Spectral gap of a quantum graph with 14 vertices and 22 wires

The wires are AK, CG, GH, IK, LM, MN of length 1; DE, FG, JM of length 2; AB, AC, BG, DI, EF, HI, JL of length 3; BJ, CD, CE, FL, HJ, HK of length 4. The Hamiltonian is −d²/dx², with ψ continuous and outgoing slopes that add up to zero at each vertex, so λ₁ = 0. Bound the gap λ₂. Then enclose the next levels.

Bounds are rounded outwards (lower ones down, upper ones up). Percentages and ratios come from the printed bounds.

Cutting MN disconnects the graph, so rearrangement compares it only with an interval of the same length 57 (Nicaise): λ₂ ≥ π²/3249 ≥ 0.00303.

From above, take ψ linear on each wire, with A = −3, B = 1, C = −4, D = −6, E = −5, F = 0, G = −2, H = −1, I = −4, J = 9, K = −4, L = 10, M = 11, N = 11.

wire | ℓ | ∫ψ′² | ∫ψ | ∫ψ²
AB | 3 | 16/3 | −3 | 7
AC | 3 | 1/3 | −21/2 | 37
AK | 1 | 1 | −7/2 | 37/3
BG | 3 | 3 | −3/2 | 3
BJ | 4 | 16 | 20 | 364/3
CD | 4 | 1 | −20 | 304/3
CE | 4 | 1/4 | −18 | 244/3
CG | 1 | 4 | −3 | 28/3
DE | 2 | 1/2 | −11 | 182/3
DI | 3 | 4/3 | −15 | 76
EF | 3 | 25/3 | −15/2 | 25
FG | 2 | 2 | −2 | 8/3
FL | 4 | 25 | 20 | 400/3
GH | 1 | 1 | −3/2 | 7/3
HI | 3 | 3 | −15/2 | 21
HJ | 4 | 25 | 16 | 292/3
HK | 4 | 9/4 | −10 | 28
IK | 1 | 0 | −4 | 16
JL | 3 | 1/3 | 57/2 | 271
JM | 2 | 2 | 20 | 602/3
LM | 1 | 1 | 21/2 | 331/3
MN | 1 | 0 | 11 | 121
all | 57 | 308/3 | 8 | 1538

With its mean removed, λ₂ ≤ (308/3)/(1538 − 8²/57) = 2926/43801 ≤ 0.06681.

On all such functions, ∫ψ′² − 0.066∫ψ² has the diagonal (1.513, 0.6967, 1.569, 0.8853, 0.8853, 0.8853, 2.679, 1.569, 1.513, 1.047, 2.118, 1.407, 2.412, 0.978) and the off-diagonals −1.011 for ℓ = 1, −0.522 for ℓ = 2, −0.3663 for ℓ = 3 and −0.294 for ℓ = 4. Of its pivots 1.51, 0.608, 1.47, 0.826, 0.418, 0.564, 0.066, −14.0, 2.37, 1.03, 2.05, 1.24, 1.05, 0.0012, one is negative, so these functions' gap exceeds 0.066. The rest of a general ψ vanishes at the vertices, adds its energy without a cross term, and costs at least π²/16. By Cauchy–Schwarz, 1/λ₂ ≤ 1/0.066 + 16/π², so λ₂ ≥ 0.05962. Dividing the wires into equal elements, the same two arguments give:

length | nodes | lower | upper | width/upper | time
1 | 49 | 0.06298 | 0.06339 | 0.65% | 4 ms
1/2 | 106 | 0.06303 | 0.06314 | 0.17% | 10 ms
1/4 | 220 | 0.063050 | 0.063076 | 0.041% | 30 ms
1/8 | 448 | 0.0630538 | 0.0630603 | 0.010% | 0.2 s

On a wire of length ℓ, a solution of energy k² is fixed by its end values, which allows an exact count. The number of levels below k² is Σ⌊kℓ/π⌋ plus the number of negative Gaussian pivots of the vertex matrix with diagonal Σ cot kℓ and off-diagonals −1/sin kℓ.

Here every kℓ is below π, so only the pivots count.

k | pivots, A to N | count
0.2511 | 6.03, 2.41, 5.83, 3.28, 1.64, 2.22, 0.026, −608, 9.18, 4.04, 7.96, 4.94, 4.16, 0.00021 | 1
0.25111 | 6.03, 2.41, 5.83, 3.28, 1.64, 2.22, 0.025, −645, 9.18, 4.04, 7.96, 4.94, 4.15, −6.6×10⁻⁵ | 2

The count alone gives 0.0630512 ≤ λ₂ ≤ 0.0630563, and its lower bound is 21 times the first one. The elements' best lower bound is sharper, so in all 0.0630538 ≤ λ₂ ≤ 0.0630563.

The same count encloses the next levels, here beside Friedlander's lower bound (nπ/114)² and the levels ((n − 1)π/57)² of an interval, which are no bound in general.

n | Friedlander | interval | lower | upper
3 | 0.00683 | 0.0122 | 0.1223 | 0.1224
4 | 0.0121 | 0.0273 | 0.2017 | 0.2018
5 | 0.0189 | 0.0486 | 0.2404 | 0.2405
6 | 0.0273 | 0.0759 | 0.3031 | 0.3032
7 | 0.0372 | 0.109 | 0.3360 | 0.3361
8 | 0.0486 | 0.149 | 0.3954 | 0.3955
9 | 0.0615 | 0.194 | 0.5407 | 0.5408
10 | 0.0759 | 0.246 | 0.5811 | 0.5812
11 | 0.0918 | 0.304 | 0.6306 | 0.6308
12 | 0.109 | 0.368 | 0.6956 | 0.6957